Closed-form bounds for a C₂₂H₁₆ hydrocarbon with four hexagons in the Hubbard model

The molecule is C₂₂H₁₆, with the SMILES C=Cc1cccc2cc3c(ccc4cccc(C=C)c43)cc12. Its 22 carbons, numbered in that order, have one π orbital each, and the 25 bonds are 1–2–…–19, 21–22, 3–22, 7–22, 9–20, 10–21, 13–20 and 17–20. The Hamiltonian is H = −t Σ hᵢⱼ + U Σ nᵢ↑nᵢ↓, where hᵢⱼ = Σσ (c†ᵢσ cⱼσ + h.c.) hops along a bond. Here t = 1 and U = 3, so energies are in units of t.

We bracket E₀, the lowest energy of this finite lattice model with 22 π electrons, from the bond graph and its spectrum. Working figures are rounded, while bounds come from interval arithmetic.

Bounds are rounded outwards (lower ones down, upper ones up), and working figures to the nearest. Gaps and percentages come from the printed bounds.

The graph is bipartite, with the 11 atoms 1, 3, 5, 7, 9, 11, 13, 15, 17, 19 and 21 on one sublattice and 11 on the other, so by Lieb's theorem the ground state has spin 0. Its adjacency matrix A has no zero eigenvalues, and the eigenvalues are ±x, where y = x² solves y¹¹ − 25y¹⁰ + 264y⁹ − … − 49 = 0. So x = 2.5202, 2.2681, 1.8571, 1.6335, 1.4971, 1.2730, 1.1892, 1, 0.8015, 0.5559 and 0.3998. Dropping the repulsion gives E₀ ≥ −2Σx ≥ −29.991.

Langer and Mattis's bound splits H − 16.5 by spin, into two copies of Tσ + 0.75Σsᵢ(nᵢσ − ½), where Tσ is one spin's hopping and sᵢ = 2nᵢ,−σ − 1 = ±1 is conserved. With s the diagonal matrix of those signs, each is at least −½tr√(A² + 0.5625 − 0.75(As + sA)). Changing sign on one sublattice reverses only the last term, so by concavity it can be dropped:
E₀ ≥ 16.5 − tr√(A² + 0.5625) ≈ 16.5 − 2(2.6294 + 2.3889 + 2.0028 + 1.7974 + 1.6745 + 1.4775 + 1.4060 + 1.2500 + 1.0977 + 0.9336 + 0.8499) = −18.5154, and the certified bound is E₀ ≥ −18.516.

Counting closed walks avoids the eigenvalues. From tr A² = 50, Jensen's inequality gives E₀ ≥ 16.5 − 22√(25/11 + 0.5625) ≥ −20.544. The graph has 25 bonds, 36 two-bond paths, 53 three-bond paths, eight three-armed stars and four 6-cycles, so tr A⁴ = 2×25 + 4×36 = 194 and tr A⁶ = 2×25 + 12×36 + 6×53 + 12×8 + 12×4 = 944. The Gauss rule with these moments of y = x² has nodes at the roots of 442y² − 2767y + 2391, 1.0353 and 5.2248, with weights 15.5022 and 6.4978. It can only overestimate √(y + 0.5625), whose fourth derivative is negative, so E₀ ≥ −18.728, which recovers 90% of the 2.028 that Jensen lost.

For upper bounds, let the two spins fill the negative levels of −A with opposite staggered potentials ±Δ. At Δ = 0.9, with ω = √(x² + Δ²), each eigenvalue ±x contributes −x²/ω to the hopping energy and Δ/ω to the total staggered moment.

x | eigenvalues | ω | x²/ω | Δ/ω
2.5202 | 2 | 2.6761 | 2.3734 | 0.3363
2.2681 | 2 | 2.4401 | 2.1082 | 0.3688
1.8571 | 2 | 2.0637 | 1.6712 | 0.4361
1.6335 | 2 | 1.8650 | 1.4307 | 0.4826
1.4971 | 2 | 1.7468 | 1.2831 | 0.5152
1.2730 | 2 | 1.5590 | 1.0395 | 0.5773
1.1892 | 2 | 1.4914 | 0.9482 | 0.6035
1.0000 | 2 | 1.3454 | 0.7433 | 0.6689
0.8015 | 2 | 1.2052 | 0.5330 | 0.7468
0.5559 | 2 | 1.0578 | 0.2921 | 0.8508
0.3998 | 2 | 0.9848 | 0.1623 | 0.9139

The hopping energy is −25.1700, and the moment per atom is m = 0.59093. Each atom's double occupancy is (1 − mᵢ²)/4, and uneven moments only lower the total, so this spin-density wave's repulsion is at most 16.5(1 − m²) ≈ 10.7382, and E₀ ≤ −14.431. A self-consistent unrestricted determinant reaches −14.514, with |n↑ − n↓| = 0.77 (1, 19), 0.62 (2, 8, 18, 21), 0.61 (6), 0.60 (4, 11, 12, 14, 16), 0.57 (5, 15), 0.50 (3), 0.49 (17, 20), 0.48 (22), 0.47 (9, 10) and 0.46 (7, 13) on the atoms in brackets.

The free determinant Φ can also be mixed with Σ(nᵢ↑ − ½)(nᵢ↓ − ½)Φ. Φ's bond orders pᵢⱼ = (sign A)ᵢⱼ run from 0.419 on 17–18 to 0.903 on 18–19. Before rounding, they have Σp⁴ = 4.292 over all pairs and Σp³ = 6.138 over bonds. By Wick's theorem the new state has norm² v = (22 + 2×4.292)/16 = 1.912, and lies (29.991 + 2×6.138)/(4v) = 5.527 above Φ. This two-state mixture has about −13.491 + 2.7635 − √(2.7635² + 9v), and gives E₀ ≤ −15.711.

A product of singlets puts the six-electron ground state on the hexagons {3, 4, 5, 6, 7, 22} and {13, 14, 15, 16, 17, 20} (at most −4.4333 each) and the two-electron one on 1–2, 8–9, 10–21, 11–12 and 18–19 (1.5 − √6.25 = −1.0000 each). The other eight bonds average to zero, so E₀ ≤ −13.866.

With the two-state mixture, −18.516 ≤ E₀ ≤ −15.711, a gap of 18% of that state's binding energy from separate atoms. The ground state is also a trial state at any other U′, with energy E₀ + (U′ − 3)D, where D = Σ⟨nᵢ↑nᵢ↓⟩. Langer and Mattis's bound is −27.409 at U′ = 0.5 and −11.016 at U′ = 7.5, so (−11.016 + 15.711)/4.5 ≤ D ≤ (−15.711 + 27.409)/2.5. The mean double occupancy D/22 therefore lies between 0.047 and 0.213.